Partition function of an Ising spin glass on the complete bipartite graph K(4,6)

Spins σ = ±1 on sites a to j have H = −ΣJσσ′ over 24 bonds.
J = 1: ah, ai, aj, bg, bi, ce, cf, cg, cj, de, df
J = −1: ae, af, ag, be, bf, bh, bj, ch, ci, dg, dh, di, dj
Bound ln Z at kT = 2.

Bounds are rounded outwards (lower ones down, upper ones up), and the gaps between them come from the printed numbers.

As a trial state, keep only the tree ae, ah, aj, bg, bi, ce, de, df, di. Correlations multiply along it, with t = tanh(1/2) = 0.4621, so the other bonds' J⟨σσ⟩ are: af via ed, t³; ag via edib, −t⁵; ai via ed, t³; be via id, t³; bf via id, t³; bh via idea, −t⁵; bj via idea, −t⁵; cf via ed, t³; cg via edib, −t⁵; ch via ea, t³; ci via ed, t³; cj via ea, −t³; dg via ib, t³; dh via ea, t³; dj via ea, t³. Gibbs–Bogoliubov adds (9t³ − 4t⁵)/T to 10 ln 2 + 9 ln cosh(1/2), so ln Z ≥ 8.414. Retuning the tree's correlations gives 9.435, with de moving most, to 0.99.

If a random tree contains each bond with probability ρ, then H is the mean of tree models with couplings J/ρ, and convexity bounds ln Z from above. With the three trees
ae, ai, bf, cf, cg, ch, ci, dh, dj
ag, aj, bg, bh, bi, cj, de, df, dg
af, ah, aj, be, bg, bj, ce, di, dj
equally likely, ln Z ≤ 10 ln 2 + 7 ln cosh(3/2) + 2 ln cosh(3/4) ≤ 13.437. Over all 221,184 spanning trees, ρ is the effective resistance: 3/8 on every bond. That gives 13.298.

Any n sites can hold Σρ ≤ n − 1, and within that limit the best ρ evens out |J|/ρ. The densest part is the whole graph, with Σ|J| = 24 for nine tree bonds. So ln Z ≤ 10 ln 2 + 9 ln cosh(4/3) ≤ 13.298, whatever the signs.

Splitting Z by the relative signs of some spins merges them into one, which feels the sum of their fields. Each line bounds one branch's ln Z with its own best ρ, after any constant ΣJσσ′/T among the merged spins.
a = b: field −2e − 2f + 2i; 9 ln 2 + 5 ln cosh(6/5) + 3 ln cosh(1) ≤ 10.5082
a = −b: field −2g + 2h + 2j; 9 ln 2 + 5 ln cosh(6/5) + 3 ln cosh(1) ≤ 10.5082
a = b = c: field −e − f + g − h + i + j; 8 ln 2 + 7 ln cosh(6/7) ≤ 7.853
a = b = −c: field −3e − 3f − g + h + 3i − j; 8 ln 2 + 4 ln cosh(3/2) + 3 ln cosh(1) ≤ 10.269
a = −b = c: field e + f − g + h − i + 3j; 8 ln 2 + ln cosh(3/2) + 6 ln cosh(11/12) ≤ 8.632
a = −b = −c: field −e − f − 3g + 3h + i + j; 8 ln 2 + 2 ln cosh(3/2) + 5 ln cosh(1) ≤ 9.425
a = b = c = d: field −2h; 7 ln 2 + ln cosh(1) ≤ 5.286
a = b = c = −d: field −2e − 2f + 2g + 2i + 2j; 7 ln 2 + 5 ln cosh(1) ≤ 7.021
a = b = −c = d: field −2e − 2f − 2g + 2i − 2j; 7 ln 2 + 5 ln cosh(1) ≤ 7.021
a = b = −c = −d: field −4e − 4f + 2h + 4i; 7 ln 2 + 3 ln cosh(2) + ln cosh(1) ≤ 9.261
a = −b = c = d: field 2e + 2f − 2g − 2i + 2j; 7 ln 2 + 5 ln cosh(1) ≤ 7.021
a = −b = c = −d: field 2h + 4j; 7 ln 2 + ln cosh(2) + ln cosh(1) ≤ 6.611
a = −b = −c = d: field −4g + 2h; 7 ln 2 + ln cosh(2) + ln cosh(1) ≤ 6.611
a = −b = −c = −d: field −2e − 2f − 2g + 4h + 2i + 2j; 7 ln 2 + ln cosh(2) + 5 ln cosh(1) ≤ 8.346
The table sums Z over the branches, giving each its own retuned tree for the lower bound. The spins are picked greedily for the upper bound, in an untimed search. Gaps are relative to ln Z − 10 ln 2, which by enumeration is 2.961.
spins merged | ln Z ≥ | ln Z ≤ | gap | time
ab | 9.695 | 11.202 | 51% | 0.1 s
abc | 9.775 | 10.808 | 35% | 0.2 s
abcd | 9.892 | 9.893 | 0.034% | 0.02 s

Of 90 rings of 4 bonds, 43 are frustrated. Enumeration gives the levels −14 (×10), −10 (×30), −6 (×170), −2 (×302), … and ln Z = 9.892. Bethe's choice ρ = 1 gives 9.814, which the bounds already show to be too low. At other temperatures, without branching, ln Z is bounded as follows.
T | tree ≥ | exact | reweighted ≤
8 | 7.00 | 7.12 | 7.43
4 | 7.26 | 7.69 | 8.80
1 | 16.11 | 16.36 | 24.74
1/2 | 30.08 | 30.30 | 48.70